5 spin-polarized fermions with Coulomb and linear forces in 3D

In the 3D continuum (ħ = 1), 5 spin-polarized fermions have H = Σ pᵢ²/2 + Σ (−1/rᵢⱼ + rᵢⱼ/10), with 10 pairs. Bound the lowest energy E at zero total momentum.

Final and intermediate bounds are rounded outwards (lower ones down, upper ones up), with their coefficients rounded in the safe direction. Gaps come from the printed numbers.

1. Hall and Post's identity. At zero total momentum Σ pᵢ² = Σ (pᵢ − pⱼ)²/5, so H is 2/5 of a sum over pairs of h = −∇² − 5/(2r) + r/4. All 10 pairs are odd in r.

2. A Coulomb envelope. Positive powers of r are convex in 1/r, so they lie above their tangents, and −∇² − g/r ≥ −g²/(2ℓ + 2)² at angular momentum ℓ.
Touching at r = 2.2, h ≥ −∇² + 1.1 − 3.71/r ≥ 1.1 − 3.71²/16 ≥ 0.2397 for odd pairs.
So E ≥ 4·0.2397 ≥ 0.958.

3. Local energies. If φu > 0 and Q = r(h − ε)(φu)/φ ≥ 0, then h ≥ ε at that angular momentum, by Barta's inequality. The polynomial u is the series solution of Q = 0, cut off and rounded down.
Odd pairs are lowest at ℓ = 1.
ε = 0.29, φ = r·exp(−1.2r): Q = −ru″ − (4 − 2.4r)u′ + (2.3 − 1.73r + 0.25r²)u.
Then u = 1 + 0.575r gives Q ≥ 0.9725r − 0.7448r² + 0.1437r³ ≥ 0, as 0.7448² ≤ 4·0.9725·0.1437.
ε = 0.32, φ = r·exp(−1.4r): Q = −ru″ − (4 − 2.8r)u′ + (3.1 − 2.28r + 0.25r²)u.
Then u = 1 + 0.775r + 0.229r² gives Q ≥ 0.0025r + 0.4753r² − 0.3284r³ + 0.05725r⁴ ≥ 0, as 0.3284² ≤ 4·0.4753·0.05725.
ε = 0.338, φ = r·exp(−1.5r): Q = −ru″ − (4 − 3r)u′ + (3.5 − 2.588r + 0.25r²)u.
Then u = 1 + 0.875r + 0.3099r² + 0.05164r³ gives Q ≥ 0.0005r + 0.00003r² + 0.062228r³ − 0.056170r⁴ + 0.01291r⁵ ≥ 0, as 0.056170² ≤ 4·0.062228·0.01291.
ε = 0.348, φ = r·exp(−1.7r): Q = −ru″ − (4 − 3.4r)u′ + (4.3 − 3.238r + 0.25r²)u.
Then u = 1 + 1.075r + 0.5039r² + 0.1312r³ + 0.01926r⁴ gives Q ≥ 0.0005r + 0.00084r² + 0.0002418r³ + 0.045903r⁴ − 0.029564r⁵ + 0.004815r⁶ ≥ 0, as 0.029564² ≤ 4·0.045903·0.004815.
The first polynomial gives E ≥ 4·0.29 = 1.16, and the last E ≥ 4·0.348 = 1.392.

4. A trial state. Fill the unit oscillator's orbitals, labelled by Cartesian quanta: (0,0,0) (1,0,0) (0,1,0) (0,0,1) (2,0,0) for all spins parallel. The pair distribution follows from the form factors ⟨a|e^(ik·r)|b⟩, quoted without e^(−x/2), where x = k²/2. Each mode contributes the Laguerre polynomial Lₙ(y) on the diagonal, and the squared modulus (m!/n!)y^(n−m)[Lₘ^(n−m)(y)]² between m < n quanta, with y half the square of that component of k. The squared form factors between different orbitals average to x/3 for (0,0,0)(1,0,0), (0,0,0)(0,1,0), (0,0,0)(0,0,1); x²/10 for (0,0,0)(2,0,0); x²/15 for (1,0,0)(0,1,0), (1,0,0)(0,0,1), (0,1,0)(0,0,1); 2x/3 − 0.4x² + x³/14 for (1,0,0)(2,0,0); x³/70 for (0,1,0)(2,0,0), (0,0,1)(2,0,0).
Averaged over directions, the square of the diagonal form factors' sum is 25 − 50x/3 + 62x²/15 − 17x³/35 + x⁴/36.
Exchange removes the sum of all squared moduli, 5 + 1.4x² − 3x³/35 + x⁴/36.
Halving the rest, Σ⟨e^(ik·rᵢⱼ)⟩ = (10 − 25x/3 + 41x²/30 − x³/5)e^(−x). By Fourier transformation, xʲe^(−x) adds to ⟨rˢ⟩ the Gaussian's value times (−s/2)(1 − s/2)…(j − 1 − s/2).
In Σ⟨1/rᵢⱼ⟩ the powers of x count as 1, 1/2, 3/4, 15/8 times √(2/π), which gives (10 − 25/6 + 1.025 − 3/8)·√(2/π) ≥ 5.1729.
In Σ⟨rᵢⱼ⟩ the powers of x count as 1, −1/2, −1/4, −3/8 times 2√(2/π), which gives (10 + 25/6 − 41/120 + 0.075)·2√(2/π) ≤ 22.182.
No particle can lose a quantum, so the centre of mass is in its ground state, and the relative motion has the oscillator energy 5 + 6 = 11, half of it kinetic.

5. The upper bound. Stretching that state by t gives ⟨H⟩ ≤ 11/(2t²) − 5.1729/t + 2.2182t. At t = 1.26, E ≤ 2.154.

Result: 1.392 ≤ E ≤ 2.154. Relative to the trial state's kinetic energy, (11/2)/1.26² ≈ 3.46, the gaps are 34.6% (Coulomb envelope), 28.7% (first polynomial) and 22.0% (last polynomial). The pair's numerical solution, which guided each ε, would give 1.426 (uncertified).

Second case. 5 spin-polarized fermions have H = Σ pᵢ²/2 + Σ (−1/rᵢⱼ + rᵢⱼ/4), with 10 pairs.

1. Hall and Post's identity. At zero total momentum Σ pᵢ² = Σ (pᵢ − pⱼ)²/5, so H is 2/5 of a sum over pairs of h = −∇² − 5/(2r) + 5r/8. All 10 pairs are odd in r.

2. A Coulomb envelope.
Touching at r = 1.8, h ≥ −∇² + 2.25 − 4.525/r ≥ 2.25 − 4.525²/16 ≥ 0.9702 for odd pairs.
So E ≥ 4·0.9702 ≥ 3.880.

3. Local energies.
Odd pairs are lowest at ℓ = 1.
ε = 1.06, φ = r·exp(−1.4r): Q = −ru″ − (4 − 2.8r)u′ + (3.1 − 3.02r + 0.625r²)u.
Then u = 1 + 0.77r gives Q ≥ 0.02 + 1.52r − 1.71r² + 0.481r³ ≥ 0, as 1.71² ≤ 4·1.52·0.481.
ε = 1.12, φ = r·exp(−1.7r): Q = −ru″ − (4 − 3.4r)u′ + (4.3 − 4.01r + 0.625r²)u.
Then u = 1 + 1.07r + 0.422r² gives Q ≥ 0.02 + 0.009r + 1.018r² − 1.024r³ + 0.2637r⁴ ≥ 0, as 1.024² ≤ 4·1.018·0.2637.
ε = 1.15, φ = r·exp(−2r): Q = −ru″ − (4 − 4r)u′ + (5.5 − 5.15r + 0.625r²)u.
Then u = 1 + 1.37r + 0.786r² + 0.232r³ gives Q ≥ 0.02 + 0.005r + 0.0045r² + 0.8683r³ − 0.7036r⁴ + 0.145r⁵ ≥ 0, as 0.7036² ≤ 4·0.8683·0.145.
ε = 1.176, φ = r·exp(−2.2r): Q = −ru″ − (4 − 4.4r)u′ + (6.3 − 6.016r + 0.625r²)u.
Then u = 1 + 1.575r + 1.083r² + 0.4168r³ + 0.09273r⁴ gives Q ≥ 0.0065r + 0.0007r² + 0.000207r³ + 0.38565r⁴ − 0.29737r⁵ + 0.057956r⁶ ≥ 0, as 0.29737² ≤ 4·0.38565·0.057956.
The first polynomial gives E ≥ 4·1.06 = 4.24, and the last E ≥ 4·1.176 = 4.704.

4. A trial state. As in the last case.

5. The upper bound. Stretching that state by t gives ⟨H⟩ ≤ 11/(2t²) − 5.1729/t + 5.5455t. At t = 1.01, E ≤ 5.871.

Result: 4.704 ≤ E ≤ 5.871. Relative to the trial state's kinetic energy, (11/2)/1.01² ≈ 5.39, the gaps are 36.9% (Coulomb envelope), 30.3% (first polynomial) and 21.7% (last polynomial). The pair's numerical solution would give 4.802 (uncertified).